Completing the square for a quadratic-plus-quartic potential in two dimensions

(a) A particle in two dimensions has H = −∇² + V with V = r⁴/4 + r²/2 (ħ²/2m = 1). E₀ is its lowest energy with angular momentum ℓ = 1. Bound E₀ from below by factorizing H, and from above by a trial state.
(b) As in (a), with V = r⁴/4 + 2r².
(c) As in (a), with V = r⁴/4 + 9r².

Bounds are rounded outwards (lower ones down, upper ones up). Gaps, and the percentages by which bounds miss, come from the rounded numbers as printed.

(a) Writing ψ = re^(iθ)f(r) makes f a radial function in 4 dimensions, with ∇²f = f″ + 3f′/r and weight r³.

For real W(r), integrating ‖f′ + Wf‖² by parts gives H = A†A + U, with A = d/dr + W and U = V + div W − W², where div W = W′ + 3W/r (it is enough to treat f that vanish near r = 0). As A†A ≥ 0, E₀ ≥ inf U, and a number lies under U if the difference can be written with no negative term.

With W = ar, U = r⁴/4 + (1/2 − a²)r² + 4a, and inf U is largest near a = 1.17. For W = 6r/5,
  div W = 24/5 and W² = 36r²/25
  U = r⁴/4 − 47r²/50 + 24/5
  U − 39/10 = r⁴/4 − 47r²/50 + 9/10 = (1/4)(r² − 47/25)² + 41/2500 ≥ 0
so E₀ ≥ 39/10 = 3.9.

With W = br² + ar, U = (1/4 − b²)r⁴ − 2abr³ + (1/2 − a²)r² + 5br + 4a, and inf U is largest near a = 1.02 and b = 0.145. For W = 2r²/15 + 31r/30,
  div W = 2r/3 + 62/15 and W² = 4r⁴/225 + 62r³/225 + 961r²/900
  U = 209r⁴/900 − 62r³/225 − 511r²/900 + 2r/3 + 62/15
  U − 102/25 = (r − 7/5)²(209r²/900 + 281r/750 + 49/1875) + 103r/18750 + 33/15625 ≥ 0
so E₀ ≥ 102/25 = 4.08.

Upper bound. The mean energy of any trial state is at least E₀. The state f = e^(−ar²/2) has ⟨rⁿ⁺²⟩/⟨rⁿ⟩ = (n + 4)/(2a), and kinetic energy 2a. So ⟨H⟩ = 2a + 3/(2a²) + 1/a, which has a minimum near a = 1.29, and a = 4/3 gives E₀ ≤ 8/3 + 27/32 + 3/4 = 409/96 < 4.2605.

A more flexible state does better. Take f = (1 + r²/3)φ with φ = e^(−5r²/6), so that f′/φ = −5r³/9 − r. Averaging over the normalized φ², ⟨rⁿ⁺²⟩/⟨rⁿ⟩ = 3(n + 4)/10, so ⟨r²⟩ = 6/5, ⟨r⁴⟩ = 54/25, ⟨r⁶⟩ = 648/125 and ⟨r⁸⟩ = 1944/125. Then
  norm = ⟨r⁴/9 + 2r²/3 + 1⟩ = 6/25 + 4/5 + 1 = 51/25
  kinetic = ⟨25r⁶/81 + 10r⁴/9 + r²⟩ = 8/5 + 12/5 + 6/5 = 26/5
  potential = ⟨r⁸/36 + 2r⁶/9 + 7r⁴/12 + r²/2⟩ = 54/125 + 144/125 + 63/50 + 3/5 = 861/250
and E₀ ≤ (26/5 + 861/250)/(51/25) = 2161/510 < 4.2373.

So 4.0800 ≤ E₀ ≤ 4.2373, a gap of 3.7% of the height above the bottom of the well. Numerically (uncertified) E₀ ≈ 4.23556. On the same scale the lower bounds 3.9000 and 4.0800 miss it by 7.9% and 3.7%, and the upper bounds 4.2605 and 4.2373 by 0.59% and 0.041%. In the numerical state, and for the last W, ⟨A†A⟩ makes up 5% of E₀ − 102/25 and ⟨U − 102/25⟩ the other 95%.

(b) With W = ar, U = r⁴/4 + (2 − a²)r² + 4a, and inf U is largest near a = 1.62. For W = 8r/5,
  div W = 32/5 and W² = 64r²/25
  U = r⁴/4 − 14r²/25 + 32/5
  U − 152/25 = r⁴/4 − 14r²/25 + 8/25 = (1/4)(r² − 28/25)² + 4/625 ≥ 0
so E₀ ≥ 152/25 = 6.08.

With W = br² + ar, U = (1/4 − b²)r⁴ − 2abr³ + (2 − a²)r² + 5br + 4a, and inf U is largest near a = 1.55 and b = 0.0924. For W = r²/10 + 31r/20,
  div W = r/2 + 31/5 and W² = r⁴/100 + 31r³/100 + 961r²/400
  U = 6r⁴/25 − 31r³/100 − 161r²/400 + r/2 + 31/5
  U − 37/6 = r(r − 13/10)²(6r/25 + 157/500) + (83/10000)(r − 2)² + 127r/50000 + 1/7500 ≥ 0
so E₀ ≥ 37/6 > 6.1666.

Upper bound. The state f = e^(−ar²/2) has ⟨rⁿ⁺²⟩/⟨rⁿ⟩ = (n + 4)/(2a), and kinetic energy 2a. So ⟨H⟩ = 2a + 3/(2a²) + 4/a, which has a minimum near a = 1.70, and a = 5/3 gives E₀ ≤ 10/3 + 27/50 + 12/5 = 941/150 < 6.2734.

A more flexible state does better. Take f = (1 + r²/5)φ with φ = e^(−r²), so that f′/φ = −2r³/5 − 8r/5. Averaging over the normalized φ², ⟨rⁿ⁺²⟩/⟨rⁿ⟩ = (n + 4)/4, so ⟨r²⟩ = 1, ⟨r⁴⟩ = 3/2, ⟨r⁶⟩ = 3 and ⟨r⁸⟩ = 15/2. Then
  norm = ⟨r⁴/25 + 2r²/5 + 1⟩ = 3/50 + 2/5 + 1 = 73/50
  kinetic = ⟨4r⁶/25 + 32r⁴/25 + 64r²/25⟩ = 12/25 + 48/25 + 64/25 = 124/25
  potential = ⟨r⁸/100 + 9r⁶/50 + 21r⁴/20 + 2r²⟩ = 3/40 + 27/50 + 63/40 + 2 = 419/100
and E₀ ≤ (124/25 + 419/100)/(73/50) = 915/146 < 6.2672.

So 6.1666 ≤ E₀ ≤ 6.2672, a gap of 1.6% of the height above the bottom of the well. Numerically (uncertified) E₀ ≈ 6.26608. On the same scale the lower bounds 6.0800 and 6.1666 miss it by 3.0% and 1.6%, and the upper bounds 6.2734 and 6.2672 by 0.12% and 0.018%. In the numerical state, and for the last W, ⟨A†A⟩ makes up 1% of E₀ − 37/6 and ⟨U − 37/6⟩ the other 99%.

(c) With W = ar, U = r⁴/4 + (9 − a²)r² + 4a, and inf U is largest near a = 3.05. For W = 76r/25,
  div W = 304/25 and W² = 5776r²/625
  U = r⁴/4 − 151r²/625 + 304/25
  U − 4839/400 = r⁴/4 − 151r²/625 + 1/16 = (1/4)(r² − 1/2)² + 21r²/2500 ≥ 0
so E₀ ≥ 4839/400 = 12.0975.

Upper bound. The state f = e^(−ar²/2) has ⟨rⁿ⁺²⟩/⟨rⁿ⟩ = (n + 4)/(2a), and kinetic energy 2a. So ⟨H⟩ = 2a + 3/(2a²) + 18/a, which has a minimum near a = 3.08, and a = 31/10 gives E₀ ≤ 31/5 + 150/961 + 180/31 = 58441/4805 < 12.1626.

So 12.0975 ≤ E₀ ≤ 12.1626, a gap of 0.54% of the height above the bottom of the well. Numerically (uncertified) E₀ ≈ 12.16195. On the same scale the lower bound misses it by 0.53%, and the upper by 0.0053%. In the numerical state, ⟨A†A⟩ makes up 2% of E₀ − 4839/400 and ⟨U − 4839/400⟩ the other 98%.